Lowest energy at 4 flux quanta per cell in a rectangular lattice with plane group pg

A spinless charge in the infinite plane has H = (−i∇ − A)² + V, with

V = 0.1 C₁ − 0.2 C₂ + 0.1 C₃
C₁ = cos x
C₂ = sin x cos y
C₃ = sin 2y

The coordinates are the phases bᵢ·r of the cell's reciprocal basis, so ∇² = ∂x² + 0.75∂y², with energies in units of ħ²b₁²/2m. Reciprocal vectors G = (h, j) have integer entries, and |G|² = h² + 0.75j². Lengths are in units of 1/b₁. The field B = curl A is uniform, and B times the cell's area is 2π × 4. Bound the bottom E₀ of the spectrum.

Bounds are rounded outwards (lower ones down, upper ones up) unless marked ≈, and the factors exp(−X/2) and √(1 − exp(−X)) below are rounded up. Percentages come from the printed numbers.

The cell's area is 4π²/√0.75, so B ≈ 0.5513289, and without V the Landau levels are (2n + 1)B. Term by term V ≥ −(0.1×1 + 0.2×1 + 0.1×1) = −0.4, and subdividing the cell proves V ≥ v = −0.287. Hence E₀ ≥ B + v ≥ 0.2643. By the diamagnetic inequality, E₀ is also at least its value with no field, which plane waves put above −0.0124. To mix the two, let K = (−i∇ − A)² ≥ B and write H = 0.9K + (0.1K + V). The bracket is at least the bottom of −0.1∇² + V, which plane waves put above −0.0937. So E₀ ≥ 0.9B − 0.0937 ≥ 0.4024, better than either.

Let P project on the lowest Landau level. It turns a wave exp(iG·r) into exp(−X/2) times a unitary, with X = |G|²/2B. These are the waves of V and V²:

wave | G² | sum of coefficients' sizes ≤ | X | exp(−X/2) ≤
C₁ | 1 | 1 | 0.9069 | 0.636
C₂ | 1.75 | 1 | 1.587 | 0.453
C₃ | 3 | 1 | 2.721 | 0.257
C₄ = sin x sin y | 1.75 | 1 | 1.587 | 0.453
C₅ = cos 2y | 3 | 1 | 2.72 | 0.257
C₆ = cos 2x | 4 | 1 | 3.628 | 0.164
C₇ = cos x sin 2y | 4 | 1 | 3.628 | 0.164
C₈ = sin 2x cos y | 4.75 | 1 | 4.308 | 0.117
C₉ = cos 2x cos 2y | 7 | 1 | 6.35 | 0.042
C₁₀ = sin x sin 3y | 7.75 | 1 | 7.03 | 0.030
C₁₁ = cos 4y | 12 | 1 | 10.9 | 0.005

So ‖PVP‖ ≤ 0.1×0.636 + 0.2×0.453 + 0.1×0.257 = 0.1799. Each wave leaks out of the level with amplitude √(1 − exp(−X)), so the squared coupling to higher levels is at most (0.1×0.773 + 0.2×0.892 + 0.1×0.967)² ≤ 0.1242. It's also at most ‖PV²P‖, and
V² = 0.02 − 0.02 C₄ + 0.01 C₅ − 0.005 C₆ + 0.02 C₇ − 0.02 C₈ − 0.01 C₉ − 0.02 C₁₀ − 0.005 C₁₁
makes that at most 0.02 + 0.02×0.453 + 0.01×0.257 + 0.005×0.164 + 0.02×0.164 + 0.02×0.117 + 0.01×0.042 + 0.02×0.03 + 0.005×0.005 ≤ 0.0392. The two blocks of H are at least B − 0.1799 ≥ 0.37142 and 3B + v ≥ 1.36698. The 2×2 matrix with that diagonal and squared coupling 0.0392 gives E₀ ≥ 0.3334, which is no improvement. From above, the level's Gaussian state damps each wave by exp(−X). Centred at (5/6, 11/6)π, where C₁ ≈ −0.866, C₂ ≈ 0.433 and C₃ ≈ −0.866, it gives E₀ ≤ 0.4930.

The unitaries for (1, 0) and (0, 1) commute up to exp(±2πi × 1/4), so they reduce to 4×4 clock and shift matrices, times phases exp(iθ₁) and exp(iθ₂). Now let P keep N levels. At each θ, Ritz's method gives an upper bound. Any E < (2N + 1)B + v is a lower one if no eigenvalue falls below it on subtracting [PV²P − (PVP)²]/[(2N + 1)B + v − E] (Schur). The best state's energy is stationary in θ, so a grid of half-spacing δ misses it by at most ½Σ|V(G)|(|h| + |j|)²δ² ≈ 0.650δ², an allowance that the lower bounds include.

N | (2N + 1)B + v | E₀ ≥ | E₀ ≤ | width/(B − E₀) | allowance for θ | time
1 | 1.37 | 0.4457 | 0.4606 | 15% | 0.00014 | 0.4 s
2 | 2.47 | 0.4535 | 0.4581 | 4.8% | 1.5×10⁻⁵ | 1.5 s
4 | 4.67 | 0.45503 | 0.45563 | 0.62% | 1.5×10⁻⁵ | 1.4 s
8 | 9.09 | 0.455123 | 0.455145 | 0.023% | 1.5×10⁻⁵ | 2.4 s
20 | 22.32 | 0.455123 | 0.455139 | 0.017% | 1.5×10⁻⁵ | 9.1 s

So 0.455123 ≤ E₀ ≤ 0.455139, and the lattice lowers the energy by between 0.096189 and 0.096206. The lowest level's upper bound alone finds 94% of the proved 0.096189. At other fields:

flux quanta | B | E₀ | B − E₀
0 | 0 | [−0.0124, −0.0123] | [0.0123, 0.0124]
2 | 0.27566 | [0.2086, 0.2088] | [0.0668, 0.0671]
4 | 0.5513289 | [0.455123, 0.455139] | [0.096189, 0.096206]
8 | 1.10266 | [0.9648, 0.9652] | [0.1374, 0.1379]